Two-electron density-matrix bounds for the 2-silylallyl radical (C₃H₇Si) with Si–C2 at 2.8 Å, (7e, 7o)

The model geometry is Cs, with these bond lengths in Å: C1–C2, C2–C3 1.38; Si–C2 1.90; C1–H1, C3–H6 1.08; C1–H2, C3–H7 1.07; Si–H3 1.46; Si–H4, Si–H5 1.46. Angles: C1–C2–Si 120°, H3–Si–C2 109°, H4–Si–C2 109°, H1–C1–C2 121°, H2–C1–C2 122°. Dihedrals: C1–C2–Si–H3 −89°, H4–Si–C2–C1 151°, H1–C1–C2–Si 179°, H2–C1–C2–Si −1°, H5–Si–C2–C1 31°. From there Si–C2 is set to 2.8 Å, the pieces moving rigidly. H is the Coulomb Hamiltonian of 7 electrons in the 7 natural orbitals of a ²A″ CASSCF/6-31G solution, with 16 inner orbitals (10 a′, 6 a″) kept full. This finite model is defined by its integrals in double precision, and its lower bounds say nothing about the continuum.

Orbitals (Cs labels; main atomic weights):
1 (a′): σ(Si–H3); H3 1s 52%, Si 3p 35%
2 (a′): π(C–C); C1/C3 2p 51%, C2 2p 48%
3 (a′): σ(Si–C2); C2 2p 40%, Si 3p 38%
4 (a″): nonbonding; C1/C3 2p 99%
5 (a′): σ*(Si–C2); Si 3p 41%, C2 2p 32%
6 (a′): π*(C–C); C2 2p 51%, C1/C3 2p 48%
7 (a′): σ*(Si–H3); H3 1s 44%, Si 3p 39%

The determinant Φ with occupations |2221000⟩ and unpaired spins up lies at −406.3258 hartree. E is H's lowest doublet eigenvalue, in millihartree (mEh) from there, and −E will be called the correlation energy. How closely does each positivity condition bound E, and what does it forbid?

Energy bounds are rounded outwards (lower ones down, upper ones up). The gaps and percentages that follow come from the printed numbers, and are rounded down where marked ≥.

⟨H⟩ is linear in the one- and two-electron density matrices (the moments), so its minimum under conditions that every state obeys is a lower bound, here certified in interval arithmetic. The minimizing moments are called the optimum. With annihilators a, occupations n = a†a and their total N, ⟨B†B⟩ ≥ 0 for any linear combination B of monomials aa (D), a†a† (Q) or a†a (G). For aaa (T1) or a†aa (T2), the three-electron terms cancel in ⟨B†B + BB†⟩ ≥ 0. With S_z = S = 1/2, the sum rules are ⟨X(N↑ − 4)⟩ = ⟨X(N↓ − 3)⟩ = ⟨XS₊⟩ = 0 for X = 1 or a†a. They fix 6 ↑↑, 12 ↑↓ and 3 ↓↓ electron pairs, and 3, 12 and 6 hole pairs. The 1,107 distinct moments fill blocks of these sizes.
operators | A′ | A″
D, Q, ΔS_z = 0 | 37 | 12
D, Q, ΔS_z = ±1 | 15 | 6
G, ΔS_z = 0 | 74 | 24
G, ΔS_z = ±1 | 37 | 12
T1, ΔS_z = ±1/2 | 96 | 51
T1, ΔS_z = ±3/2 | 20 | 15
T2, ΔS_z = ±1/2 | 330 | 160
T2, ΔS_z = ±3/2 | 96 | 51

H couples Φ by V = 137 mEh to a function with occupations |2201200⟩ that lies Δ = 437 above it, so those two alone reach about Δ/2 − √(V² + Δ²/4) = −39. Full CI (364 ²A″ functions) gives a state Ψ with the leading weights |2221000⟩ 0.836, |2201200⟩ 0.064, |2121010⟩ 0.053, |2021020⟩ 0.019, |2111110⟩ 0.0085, |0221002⟩ 0.0079 and occupations 1.978, 1.892, 1.846, 1.000, 0.154, 0.109, 0.021. Ψ proves E ≤ −104.2846 and is numerically exact, so a lower bound's gap to that is its own slack. Among cheaper upper bounds, CISD (109 functions) gives −95.4, CISDT (255 functions) gives −100.0 and CISDTQ (345 functions) gives −104.128, with excitations counted by orbital occupations.

In the ladder, Pauli caps each spin orbital at one electron. An eigenvalue is the least value of a condition's mean square over B with coefficients of norm 1, and the last column has those below −10⁻⁵ of the next two conditions, at each optimum.
conditions | E ≥ | gap | gap over −E | seconds | eigenvalues
D | −2843 | 2738.7154 | 2626% | 0.4 | Q −2.5, G −8.9
D+Pauli | −1940 | 1835.7154 | 1760% | 0.5 | Q −1.0, G −4.6
DQ | −510 | 405.7154 | 389% | 0.5 | G −2.0, T1 −0.50
DG | −111.87 | 7.5854 | 7.3% | 0.6 | Q −0.040, T1 −0.038
DQG | −109.79 | 5.5054 | 5.3% | 0.8 | T1 −0.0093, T2 −0.016
DQG+T1 | −105.544 | 1.2594 | 1.2% | 1.3 | T2 −0.0055
DQG+T2 | −104.4626 | 0.1780 | 0.17% | 8.0 | T1 −0.00006
DQG+T1+T2 | −104.4517 | 0.1671 | 0.16% | 8.9 | –

D alone lets orbital 1 [σ(Si–H3)] hold 3.41 electrons, and Pauli closes 33% of the D gap.

The D+Pauli optimum violates Q, for example on orbital 1 [σ(Si–H3)]. For B = a†₁↑a†₁↓, B†B = (1−n₁↑)(1−n₁↓) = 1 − n₁↑ − n₁↓ + n₁↑n₁↓ has the mean 0.010 in Ψ, but −0.958 in that optimum. In all, Q closes 78% of the D+Pauli gap. Imposing this inequality alone gives E ≥ −1475, or 33% of the gain from Q.

The DQ optimum violates G, for example on orbitals 3 [σ(Si–C2)], 4 [nonbonding] and 5 [σ*(Si–C2)]. Take B₁ = a†₄↑a₃↓ and B₂ = a†₄↑a₅↓.
rounded mean of | Ψ | DQ
B₁†B₁ = n₃↓(1−n₄↑) = n₃↓ − n₃↓n₄↑ | 0.036 | −0.075
B₂†B₂ = (1−n₄↑)n₅↓ = n₅↓ − n₄↑n₅↓ | 0.003 | −0.167
B₁†B₂ = (1 − n₄↑)a†₃↓a₅↓ | −0.002 | 0.451
The last column's −0.167 for B₂ is already impossible, and the cross term makes it worse. For B = B₁ − B₂, ⟨B†B⟩ = −0.075 − 0.167 − 2×0.451 = −1.144, against 0.043 in Ψ. In all, G closes 99% of the DQ gap. Imposing this 2×2 block alone gives E ≥ −502, or 2.0% of the gain from G. All of G on these 3 orbitals gives E ≥ −480, or 7.5% of that gain.

The DG optimum violates Q, for example on orbitals 1 [σ(Si–H3)], 3 [σ(Si–C2)] and 5 [σ*(Si–C2)]. Take B₁ = a†₅↑a†₅↓, B₂ = a†₃↑a†₃↓ and B₃ = a†₁↑a†₁↓.
rounded mean of | Ψ | DG
B₁†B₁ = (1−n₅↑)(1−n₅↓) = 1 − n₅↑ − n₅↓ + n₅↑n₅↓ | 0.917 | 0.912
B₂†B₂ = (1−n₃↑)(1−n₃↓) = 1 − n₃↑ − n₃↓ + n₃↑n₃↓ | 0.072 | 0.071
B₃†B₃ = (1−n₁↑)(1−n₁↓) = 1 − n₁↑ − n₁↓ + n₁↑n₁↓ | 0.010 | 0.012
B₁†B₂ = a₅↓a₅↑a†₃↑a†₃↓ = a†₃↑a†₃↓a₅↓a₅↑ | −0.255 | −0.260
B₁†B₃ = a₅↓a₅↑a†₁↑a†₁↓ = a†₁↑a†₁↓a₅↓a₅↑ | −0.009 | −0.073
B₂†B₃ = a₃↓a₃↑a†₁↑a†₁↓ = a†₁↑a†₁↓a₃↓a₃↑ | 0.002 | −0.010
For B = B₁ + 2B₂ + 2B₃, the last column gives ⟨B†B⟩ = 0.912 + 4×0.071 + 4×0.012 − 4×0.260 − 4×0.073 − 8×0.010 = −0.168, against 0.205 in Ψ. In all, Q closes 27% of the DG gap. Imposing this 3×3 block alone gives E ≥ −111.39, or 23% of the gain from Q. All of Q on these 3 orbitals gives E ≥ −111.05, or 39% of that gain.

The DQG optimum violates T1, for example on orbitals 3 [σ(Si–C2)] and 4 [nonbonding]. For B = a₄↓a₄↑a₃↓ (braces are anticommutators), {B†, B} = n₃↓n₄↑n₄↓ + (1−n₃↓)(1−n₄↑)(1−n₄↓) = 1 − n₃↓ − n₄↑ − n₄↓ + n₃↓n₄↑ + n₃↓n₄↓ + n₄↑n₄↓ has the rounded mean 0.000 in Ψ, but −0.005 in that optimum. In all, T1 closes 77% of the DQG gap. Imposing this inequality alone gives E ≥ −109.77, or 0.5% of the gain from T1. All of T1 on these 2 orbitals gives E ≥ −109.77, or 0.5% of that gain.

The DQG optimum violates T2, for example on orbitals 4 [nonbonding] and 5 [σ*(Si–C2)]. For B = a†₅↓a₄↓a₄↑, {B†, B} = n₄↑n₄↓(1−n₅↓) + (1−n₄↑)(1−n₄↓)n₅↓ = n₅↓ + n₄↑n₄↓ − n₄↑n₅↓ − n₄↓n₅↓ has the rounded mean 0.000 in Ψ, but −0.005 in that optimum. In all, T2 closes 97% of the DQG gap. Imposing this inequality alone gives E ≥ −109.76, or 0.6% of the gain from T2. All of T2 on these 2 orbitals gives E ≥ −109.76, or 0.6% of that gain.

The DQG+T1 optimum violates T2, for example on orbitals 2 [π(C–C)], 3 [σ(Si–C2)], 4 [nonbonding], 5 [σ*(Si–C2)] and 6 [π*(C–C)]. Take B₁ = a†₄↑a₆↓a₄↓, B₂ = a†₅↑a₆↓a₃↓ and B₃ = a†₆↑a₆↓a₂↓.
rounded mean of | Ψ | DQG+T1
{B₁†, B₁} = (1−n₄↑)n₄↓n₆↓ + n₄↑(1−n₄↓)(1−n₆↓) = n₄↑ − n₄↑n₄↓ − n₄↑n₆↓ + n₄↓n₆↓ | 0.9260 | 0.9258
{B₂†, B₂} = n₃↓(1−n₅↑)n₆↓ + (1−n₃↓)n₅↑(1−n₆↓) | 0.0974 | 0.1016
{B₃†, B₃} = n₂↓(1−n₆↑)n₆↓ + (1−n₂↓)n₆↑(1−n₆↓) | 0.0422 | 0.0412
{B₁†, B₂} = −[n₆↓ + (1−n₆↓)]a†₄↓a†₅↑a₄↑a₃↓ = −a†₄↓a†₅↑a₄↑a₃↓ | −0.0326 | −0.0165
{B₁†, B₃} = −[n₆↓ + (1−n₆↓)]a†₄↓a†₆↑a₄↑a₂↓ = −a†₄↓a†₆↑a₄↑a₂↓ | 0.1874 | 0.1884
{B₂†, B₃} = −[n₆↓ + (1−n₆↓)]a†₃↓a†₆↑a₅↑a₂↓ = −a†₃↓a†₆↑a₅↑a₂↓ | −0.0225 | −0.0247
For B = B₁ − B₂ − 5B₃, the last column gives ⟨B†B + BB†⟩ = 0.9258 + 0.1016 + 25×0.0412 + 2×0.0165 − 10×0.1884 − 10×0.0247 = −0.0406, against 0.0446 in Ψ. In all, T2 closes 87% of the DQG+T1 gap. Imposing this 3×3 block alone gives E ≥ −105.464, or 7.3% of the gain from T2. All of T2 on these 5 orbitals gives E ≥ −105.027, or 47% of that gain.

The optima's moments, here and above, are uncertified. In this selection, n with no arrow counts both spins, and S is an orbital's spin.
rounded mean of | Ψ | DQG+T1+T2 | DQG+T1 | DQG | DQ
n₁ | 1.978 | 1.978 | 1.977 | 1.976 | 1.000
n₂ | 1.892 | 1.891 | 1.890 | 1.885 | 1.236
n₃ | 1.846 | 1.846 | 1.842 | 1.840 | 1.002
n₄ | 1.000 | 1.000 | 1.000 | 0.999 | 1.000
n₅ | 0.154 | 0.155 | 0.160 | 0.163 | 0.998
n₆ | 0.109 | 0.109 | 0.109 | 0.115 | 0.764
n₇ | 0.021 | 0.021 | 0.022 | 0.023 | 1.000
a†₅↑a†₅↓a₃↓a₃↑ | −0.255 | −0.255 | −0.256 | −0.260 | −0.003
a†₆↑a†₆↓a₂↓a₂↑ | −0.138 | −0.138 | −0.139 | −0.146 | −0.095
a†₇↑a†₇↓a₁↓a₁↑ | −0.096 | −0.096 | −0.096 | −0.098 | 0.000
S₄·S₆ | −0.028 | −0.028 | −0.029 | −0.031 | 0.071
S₂·S₄ | −0.028 | −0.028 | −0.028 | −0.031 | 0.080

So −104.4517 ≤ E ≤ −104.2846. CISD provably holds at least 95.4/109.79 ≥ 86.8% of the correlation energy by DQG, and 95.4/104.4517 ≥ 91.3% by DQG+T1+T2.